Bottom of the lowest band, from local energies, in a rectangular lattice with plane group p2mm

A particle in the infinite continuum has H = −∇² + V, where

V = −2 C₁ − 2.5 C₂
C₁ = cos x
C₂ = cos x cos y

The coordinates are the phases bᵢ·r of the cell's reciprocal basis, so ∇² = ∂x² + 1.5∂y², with energies in units of ħ²b₁²/2m. Reciprocal vectors G = (h, j) have integer entries, and |G|² = h² + 1.5j². Bound the least energy E₀, which is measured from V's mean.

Bounds are rounded outwards (lower ones down, upper ones up). Percentages come from the printed numbers.

Term by term, V ≥ v = −(2×1 + 2.5×1) = −4.5. To improve on E₀ ≥ −4.5, write H = (∇ + ∇S)†·(∇ + ∇S) + ε, with S real and periodic. Here ε = V + ∇²S − |∇S|² is the local energy of exp(−S). The first term is nonnegative and annihilates exp(−S), so min ε ≤ E₀ ≤ max ε (Barta).

Build S from C₁ and C₂. Each symmetrized wave C below has −∇²C = tC, so its coefficient in ∇Cᵢ·∇Cⱼ is that in CᵢCⱼ times (tᵢ + tⱼ − t)/2.

wave | t | size at most
C₁ | 1 | 1
C₂ | 2.5 | 1
C₃ = cos y | 1.5 | 1
C₄ = cos 2x | 4 | 1
C₅ = cos 2x cos y | 5.5 | 1
C₆ = cos 2y | 6 | 1
C₇ = cos 2x cos 2y | 10 | 1

C₁² = 1/2 + (1/2) C₄, so |∇C₁|² = 1/2 − (1/2) C₄
C₁C₂ = (1/2) C₃ + (1/2) C₅, so ∇C₁·∇C₂ = (1/2) C₃ − (1/2) C₅
C₂² = 1/4 + (1/4) C₄ + (1/4) C₆ + (1/4) C₇, so |∇C₂|² = 5/8 + (1/8) C₄ − (1/8) C₆ − (5/8) C₇

For S = s₁C₁ + s₂C₂, ε has mean −0.5 s₁² − 0.625 s₂², and its terms include C₁ times −2 − s₁ and C₂ times −2.5 − 2.5 s₂.

The coefficients −2 and −1 would make ∇²S cancel V. Tuned for a term-by-term estimate, S = −0.83 C₂ gives
ε = −0.4305625 − 2 C₁ − 0.425 C₂ − 0.0861125 C₄ + 0.0861125 C₆ + 0.4305625 C₇.
The waves add up to at most 3.028 in size, so E₀ ≥ −3.46.

Tuned for the true minimum, S = −0.58 C₁ − 0.71 C₂ gives
ε = −0.4832625 − 1.42 C₁ − 0.725 C₂ − 0.4118 C₃ + 0.1051875 C₄ + 0.4118 C₅ + 0.0630125 C₆ + 0.3150625 C₇.
Subdivision proves −2.36 ≤ ε ≤ 2.2 everywhere.

Since min ε is concave in S, it can be maximized numerically, and then proved by subdivision. The listed waves join S in order of their terms' sizes in the last ε above. The shortfall is measured from the upper end of −1.94676 ≤ E₀ ≤ −1.94675, which Ritz's method and a Schur complement give in 511 fully symmetric functions (the ground state is positive, so it has that symmetry).

waves in S | rounded coefficients of C₁, C₂ | E₀ ≥ | relative shortfall | time
C₁ and C₂ | −0.58, −0.70 | −2.353 | 21% | 35 ms
+ C₃, C₅ | −1.1, −0.59 | −2.121 | 9.0% | 55 ms
+ C₄, C₆, C₇ | −1.3, −0.41 | −2.017 | 3.6% | 76 ms
+ 7 more from the previous row's ε | −1.5, −0.50 | −1.966 | 0.99% | 0.2 s
+ 14 more from the previous row's ε | −1.5, −0.57 | −1.9506 | 0.20% | 1.1 s

Add one wave to C₁ and C₂ and optimize again. C₃ with a rounded coefficient of −0.44 gives E₀ ≥ −2.203 (removing 37% of the shortfall), C₄ with 0.063 gives −2.325 (6.9%), C₅ with 0.084 gives −2.239 (28%), C₆ with −0.038 gives −2.335 (4.4%) and C₇ with 0.040 gives −2.167 (46%).

Second-order perturbation theory gives −2²×(1/2)/1 − 2.5²×(1/4)/2.5 ≈ −2.625, which is provably too low, by about 35% of |E₀|.